Traces of powers of H for the transverse-field Ising model on an open chain of four sites

Each site has a spin ½ with Pauli matrices X, Y, Z, and a string is a product of these. From symmetries and four moments of the spectrum, bound the lowest eigenvalue E₀ of
  (a) H = −2Z₁Z₂ − 2Z₂Z₃ − 2Z₃Z₄ − 4X₁ − X₂ − X₃ − 4X₄
  (b) H = Z₁Z₂ + Z₂Z₃ + Z₃Z₄ − 2X₁ − 5X₂ − 5X₃ − 2X₄

Bounds are rounded outwards (lower ones down, upper ones up). Percentages come from the rounded numbers as printed.

(a) Let τ be the trace divided by 16, which picks out the constant term. Then τ(H) = 0 and τ(H²) = 4 + 4 + 4 + 16 + 1 + 1 + 16 = 46. The commuting pairs give
  2(−2Z₁Z₂)(−2Z₂Z₃) = 8Z₁Z₃
  2(−2Z₁Z₂)(−2Z₃Z₄) = 8Z₁Z₂Z₃Z₄
  2(−2Z₁Z₂)(−X₃) = 4Z₁Z₂X₃
  2(−2Z₁Z₂)(−4X₄) = 16Z₁Z₂X₄
  2(−2Z₂Z₃)(−2Z₃Z₄) = 8Z₂Z₄
  2(−2Z₂Z₃)(−4X₁) = 16X₁Z₂Z₃
  2(−2Z₂Z₃)(−4X₄) = 16Z₂Z₃X₄
  2(−2Z₃Z₄)(−4X₁) = 16X₁Z₃Z₄
  2(−2Z₃Z₄)(−X₂) = 4X₂Z₃Z₄
  2(−4X₁)(−X₂) = 8X₁X₂
  2(−4X₁)(−X₃) = 8X₁X₃
  2(−4X₁)(−4X₄) = 32X₁X₄
  2(−X₂)(−X₃) = 2X₂X₃
  2(−X₂)(−4X₄) = 8X₂X₄
  2(−X₃)(−4X₄) = 8X₃X₄
so H² = 46 + 8Z₁Z₃ + 8Z₁Z₂Z₃Z₄ + 4Z₁Z₂X₃ + 16Z₁Z₂X₄ + 8Z₂Z₄ + 16X₁Z₂Z₃ + 16Z₂Z₃X₄ + 16X₁Z₃Z₄ + 4X₂Z₃Z₄ + 8X₁X₂ + 8X₁X₃ + 32X₁X₄ + 2X₂X₃ + 8X₂X₄ + 8X₃X₄. Pairing equal strings, τ(H³) = 0 and τ(H⁴) = 46² + 8² + 8² + 4² + 16² + 8² + 16² + 16² + 16² + 4² + 8² + 8² + 32² + 2² + 8² + 8² = 4648.

By Samuelson's inequality, a value taken by a fraction w of a list is within √(variance·(1/w − 1)) of its mean. With w = 1/16, E₀ ≥ −√(46·15) = −√690 ≥ −26.2679.

The string Y₁Z₂Y₃Z₄ anticommutes with every term, so −E₀ is a level of equal multiplicity, and E₀² fills at least 1/8 of the spectrum of H². For H², the variance is τ(H⁴) − τ(H²)². Here the mean is 46 and the variance is 4648 − 2116 = 2532. So E₀² ≤ 46 + √(2532·7) = 46 + 2√4431, and E₀ ≥ −13.3841.

The best mixed state proportional to (H − b)² has as its energy the lower root of τ(H²)x² − τ(H³)x − τ(H²)². From 46x² − 2116 = 0, E₀ ≤ −√46 ≤ −6.7823. To do better, start from the state with X₁ = X₂ = X₃ = X₄ = 1. With c = cos θ and s = sin θ, U = exp(iθG/2) has U†PU = cP + i·sPG if P anticommutes with G. Apply U in turn for
  G = Y₂Z₃, c₁ = 21/29, s₁ = 20/29
  G = Z₃Y₄, c₂ = 12/13, s₂ = 5/13
  G = Y₁Z₂, c₃ = 12/13, s₃ = 5/13
Only products of the fixed strings have nonzero means in the starting state, so ⟨Z₁Z₂⟩ = s₃ = 5/13, ⟨Z₂Z₃⟩ = s₁ = 20/29, ⟨Z₃Z₄⟩ = s₂ = 5/13, ⟨X₁⟩ = c₃ = 12/13, ⟨X₂⟩ = c₁c₃ = 252/377, ⟨X₃⟩ = c₁c₂ = 252/377, ⟨X₄⟩ = c₂ = 12/13. This gives ⟨H⟩ = −2·(5/13) − 2·(20/29) − 2·(5/13) − 4·(12/13) − 252/377 − 252/377 − 4·(12/13) = −4388/377 ≤ −11.6392.

Hence −13.3841 ≤ E₀ ≤ −11.6392, a gap of 15% of the trial energy's depth below the spectrum's mean (at 0). Numerically (uncertified) E₀ ≈ −11.6584, so the lower bound has 99% of the slack.

(b) Here τ(H²) = 1 + 1 + 1 + 4 + 25 + 25 + 4 = 61. The commuting pairs give
  2(Z₁Z₂)(Z₂Z₃) = 2Z₁Z₃
  2(Z₁Z₂)(Z₃Z₄) = 2Z₁Z₂Z₃Z₄
  2(Z₁Z₂)(−5X₃) = −10Z₁Z₂X₃
  2(Z₁Z₂)(−2X₄) = −4Z₁Z₂X₄
  2(Z₂Z₃)(Z₃Z₄) = 2Z₂Z₄
  2(Z₂Z₃)(−2X₁) = −4X₁Z₂Z₃
  2(Z₂Z₃)(−2X₄) = −4Z₂Z₃X₄
  2(Z₃Z₄)(−2X₁) = −4X₁Z₃Z₄
  2(Z₃Z₄)(−5X₂) = −10X₂Z₃Z₄
  2(−2X₁)(−5X₂) = 20X₁X₂
  2(−2X₁)(−5X₃) = 20X₁X₃
  2(−2X₁)(−2X₄) = 8X₁X₄
  2(−5X₂)(−5X₃) = 50X₂X₃
  2(−5X₂)(−2X₄) = 20X₂X₄
  2(−5X₃)(−2X₄) = 20X₃X₄
so H² = 61 + 2Z₁Z₃ + 2Z₁Z₂Z₃Z₄ − 10Z₁Z₂X₃ − 4Z₁Z₂X₄ + 2Z₂Z₄ − 4X₁Z₂Z₃ − 4Z₂Z₃X₄ − 4X₁Z₃Z₄ − 10X₂Z₃Z₄ + 20X₁X₂ + 20X₁X₃ + 8X₁X₄ + 50X₂X₃ + 20X₂X₄ + 20X₃X₄. Pairing equal strings, τ(H³) = 0 and τ(H⁴) = 61² + 2² + 2² + 10² + 4² + 2² + 4² + 4² + 4² + 10² + 20² + 20² + 8² + 50² + 20² + 20² = 8161.

With w = 1/16, E₀ ≥ −√(61·15) = −√915 ≥ −30.2490.

The string Y₁Z₂Y₃Z₄ anticommutes with every term, so E₀² fills at least 1/8 of the spectrum of H². Here the mean is 61 and the variance is 8161 − 3721 = 4440. So E₀² ≤ 61 + √(4440·7) = 61 + 2√7770, and E₀ ≥ −15.4044.

From 61x² − 3721 = 0, E₀ ≤ −√61 ≤ −7.8102. To do better, take these blocks side by side (unnormalized, with Z = 1 on ↑):
  5|↑↑⟩ + 6|↑↓⟩ + 6|↓↑⟩ + 5|↓↓⟩ on sites 1 and 2, with ⟨X₁⟩ = ⟨X₂⟩ = 60/61, ⟨Z₂⟩ = 0, ⟨Z₁Z₂⟩ = −11/61
  5|↑↑⟩ + 6|↑↓⟩ + 6|↓↑⟩ + 5|↓↓⟩ on sites 3 and 4, with ⟨X₃⟩ = ⟨X₄⟩ = 60/61, ⟨Z₃⟩ = 0, ⟨Z₃Z₄⟩ = −11/61
A term's mean is the product of its parts' means in the blocks. This gives ⟨H⟩ = −11/61 − 11/61 − 2·(60/61) − 5·(60/61) − 5·(60/61) − 2·(60/61) = −862/61 ≤ −14.1311.

Hence −15.4044 ≤ E₀ ≤ −14.1311, a gap of 9.0% of the trial energy's depth below the spectrum's mean (at 0). Numerically E₀ ≈ −14.1933, so the lower bound has 95% of the slack.